A moment bootstrap for the pair-hopping model on a chain with four-rings and five sites per cell at n = 1

Spin-½ electrons move on an infinite one-dimensional lattice with sites A, B, C, D and E in each cell. Each cell's bonds, with the far end's cell offset in brackets, are of two types:
  α: A–B, A–D, A–E, B–C, C–D, C–E
  β: A–C(1)
Coordination numbers are 4 for A and C, and 2 for B, D and E.

  H = Σ_bonds [−t T_ij − W P_ij] + Σ_sites (U/2) q_i²,

with T_ij = Σ_σ (c†_iσ c_jσ + h.c.), q_i = n_i − 1 and P_ij = c†_i↑ c†_i↓ c_j↓ c_j↑ + h.c. Here t = 1, W = 0.5 and U = −2. There is n = 1 electron per site, and e is the ground-state energy per site. Which families of operators raise the lower bound on e most?

Bounds on e are rounded outwards (lower ones down, upper ones up). Gaps and percentages come from the rounded bounds.

For any operators O_a, the matrix ⟨O_a† O_b⟩ is positive semidefinite. The expectation values (moments) of a ground state averaged over the symmetries of H, particle–hole included, obey this. So the least energy of all symmetric moments that do, and that have the given density, is a lower bound, which a sum of squares certifies. Sites are named by position, so B1 is site B of cell 1. The equations of motion
  [c↑(A0), H] = −2(n↓(A0) − ½) c↑(A0) − [c↑(B0) + c↑(D0) + c↑(E0) + c↑(C1)] − 0.5 c†↓(A0) [c↓(B0) c↑(B0) + c↓(D0) c↑(D0) + c↓(E0) c↑(E0) + c↓(C1) c↑(C1)],
  [c↑(B0), H] = −[c↑(A0) + c↑(C0)] − 2(n↓(B0) − ½) c↑(B0) − 0.5 c†↓(B0) [c↓(A0) c↑(A0) + c↓(C0) c↑(C0)]
suggest which O to try.

Positive density matrices on single bonds, kept throughout, give e ≥ −3.7762. At that optimum the amplitudes g = ⟨c†_i↑ c_j↑⟩ around site A have Σg² = 4 × 0.47845² ≈ 0.916, above Pauli's limit ⟨n↑⟩(1 − ⟨n↑⟩) = 0.500 × 0.500 ≈ 0.250. Operators are taken from windows: those of radius 0 to 7, counted in bonds, around the site B0 hold 1, 3, 7, 13, 15, 17, 23 and 25 sites. Taking as O every c_i and c†_i in the largest window gives −2.7649. That optimum has Σg² = 3 × 0.203² + 0.210² ≈ 0.168. The site is empty, spin up, spin down or doubly occupied with probabilities 0.477, 0.023, 0.023 and 0.477, for which Cauchy–Schwarz allows 0.023(√0.477 + √0.477)² ≈ 0.044, so no state has these moments. Adding b_iσ = (2n_i,−σ − 1)c_iσ gives −2.4473. With windows of radius 0, 1, 2, 3, 5 and 7 this bound is −3.7762, −3.1217, −2.4623, −2.4537, −2.4475 and −2.4473.

Upper bounds come from trial states. Uncorrelated sites, filled at random so as to minimize just the on-site terms, have energy −1. A BCS state (on-site pair amplitudes up to 0.41) gives e ≤ −2.0014. Matrix-product states of bond dimension 16, 40 and 100 give e ≤ −2.0272, −2.0557 and −2.0572. A gap is the distance from a lower bound to −2.0572, relative to the energy −1 + 2.0572 = 1.0572 gained over the uncorrelated sites.

Each round now tries every remaining family and keeps the best. One-site operators fill the window of radius 4, and the others that of radius 3, which has 14 bonds. Here a pair i, j is a bond; a triple i, j, k is any three connected sites; l is two bonds from i; S is the spin. Adjoints and all spin components are included. The 4-site ρ is the density matrix of the sites A0 B0 D0 C1. A ground state also has ⟨[H, O]⟩ = 0, which is tried for number-conserving O of low degree whose equation needs no new moments. Trials above a size limit were skipped. Each entry is the rise of the rounded lower bound, in percent of the distance 0.3901 from −2.4473 to the upper bound, and 0 stands for anything under 0.05.
family | new moments at first | round 1 | round 2 | round 3 | round 4 | round 5 | round 6
{n_i, n_i², S_i, c†_i c_j} | 112 | 25.5 | 6.6 | 3.6 | 0.6 | 0.1 | 0.1
{c_i c_i, c_i c_j} | 41 | 27.0 | 0.5 | 0.3 | 0 | 0 | 0
q_i c_j | 82 | 26.9 | 9.6 | 4.7 | kept | kept | kept
S_i c_j | 98 | 7.6 | 4.9 | 0.6 | 0.9 | 0.8 | 0.6
c†_i c_j c_j | 81 | 46.8 | 21.7 | kept | kept | kept | kept
q_i q_j | 16 | 0 | 1.0 | 1.1 | 0 | 0 | 0
{c†_i b_j, b†_i b_j} | 195 | 13.3 | 4.1 | 0.4 | 0 | 0 | 0
q_i b_j | 82 | 12.4 | 9.7 | 3.9 | 1.3 | 0.7 | 0.9
c†_i c_j c_k | 718 | 22.9 | 11.8 | 3.1 | not tried | not tried | not tried
q_i q_j c_k | 362 | 0 | 6.4 | 3.4 | 1.5 | kept | kept
c_i c_l | 52 | 0 | 0 | 0 | 0 | 0 | 0
S_i c_l | 149 | 12.4 | 2.4 | 2.1 | 1.4 | 1.0 | kept
4-site ρ | 256 | 62.0 | kept | kept | kept | kept | kept
⟨[H, O]⟩ = 0 | 0 | no equations | 0.5 | 0.3 | 0.1 | 0.1 | 0
Once 4-site ρ is in, the gain from q_i q_j c_k grows from 0% to 6.4%. Once 4-site ρ is in, the gain from q_i q_j grows from 0% to 1.0%. Most of what {c_i c_i, c_i c_j} offered in round 1 is also supplied by 4-site ρ.

In the ladder each row adds to those above it. The last columns are some uncertified means at one optimum. Sums and limits use their unrounded values.
added | moments | largest matrix | seconds for this solve alone | lower bound | gap | q_i² on A and C | q_i² on B, D and E | T_ij on α | P_ij on α | T_ij on β | Σg² | its Cauchy–Schwarz limit
bonds only | 14 | 4 | <0.1 | −3.7762 | 163% | 0.645 | 0.645 | 1.914 | 0.645 | 1.914 | 0.916 | 0.229
c_i | 27 | 25 | <0.1 | −2.7649 | 67% | 0.954 | 0.957 | 0.811 | 0.954 | 0.841 | 0.168 | 0.044
b_i | 62 | 50 | <0.1 | −2.4473 | 37% | 0.805 | 0.896 | 0.738 | 0.805 | 0.694 | 0.132 | 0.157
4-site ρ | 318 | 50 | 0.3 | −2.2054 | 14% | 0.798 | 0.850 | 0.735 | 0.524 | 0.711 | 0.133 | 0.161
c†_i c_j c_j | 390 | 78 | 0.5 | −2.1206 | 6.0% | 0.777 | 0.863 | 0.707 | 0.449 | 0.687 | 0.123 | 0.173
q_i c_j | 490 | 106 | 0.4 | −2.1023 | 4.3% | 0.762 | 0.861 | 0.706 | 0.433 | 0.697 | 0.124 | 0.181
q_i q_j c_k | 909 | 187 | 2 | −2.0964 | 3.7% | 0.759 | 0.859 | 0.707 | 0.428 | 0.696 | 0.124 | 0.183
S_i c_l | 1233 | 231 | 5 | −2.0924 | 3.3% | 0.760 | 0.861 | 0.701 | 0.431 | 0.695 | 0.122 | 0.182
q_i b_j | 1433 | 259 | 6 | −2.0889 | 3.0% | 0.758 | 0.860 | 0.702 | 0.428 | 0.692 | 0.122 | 0.183
A spin with four neighbours has Σ_j S_i·S_j ≥ −1.5. In the row 'c_i', site A holds a spin with probability 0.046, which allows −0.069, yet the sum is −0.132. The later rows respect this to 0.01 at that site.

From the bound −2.0889 after round 6, leaving out c_i costs 0.2209; b_i costs 0.0741; c†_i c_j c_j costs 0.0464; 4-site ρ costs 0.0125; q_i c_j costs 0.0057; S_i c_l costs 0.0047; q_i b_j costs 0.0035; q_i q_j c_k costs 0.0027.

The gap 0.0317 of the best bound splits among the terms of H by the difference of their uncertified means:
term | coefficient per site | mean in the bound | in the best trial state | part of the gap
q_i² on A and C | −0.4 | 0.7579 | 0.7523 | 0.002
q_i² on B, D and E | −0.6 | 0.8601 | 0.8573 | 0.002
T_ij on α bonds | −1.2 | 0.7021 | 0.7013 | 0.001
P_ij on α bonds | −0.6 | 0.4279 | 0.4055 | 0.013
T_ij on β bonds | −0.2 | 0.6920 | 0.6594 | 0.007
P_ij on β bonds | −0.1 | 0.3198 | 0.2525 | 0.007

Result: −2.0889 ≤ e ≤ −2.0572, a gap of 3.0%. The best mean-field energy found, −2.0014, is too high by 0.0558 to 0.0875.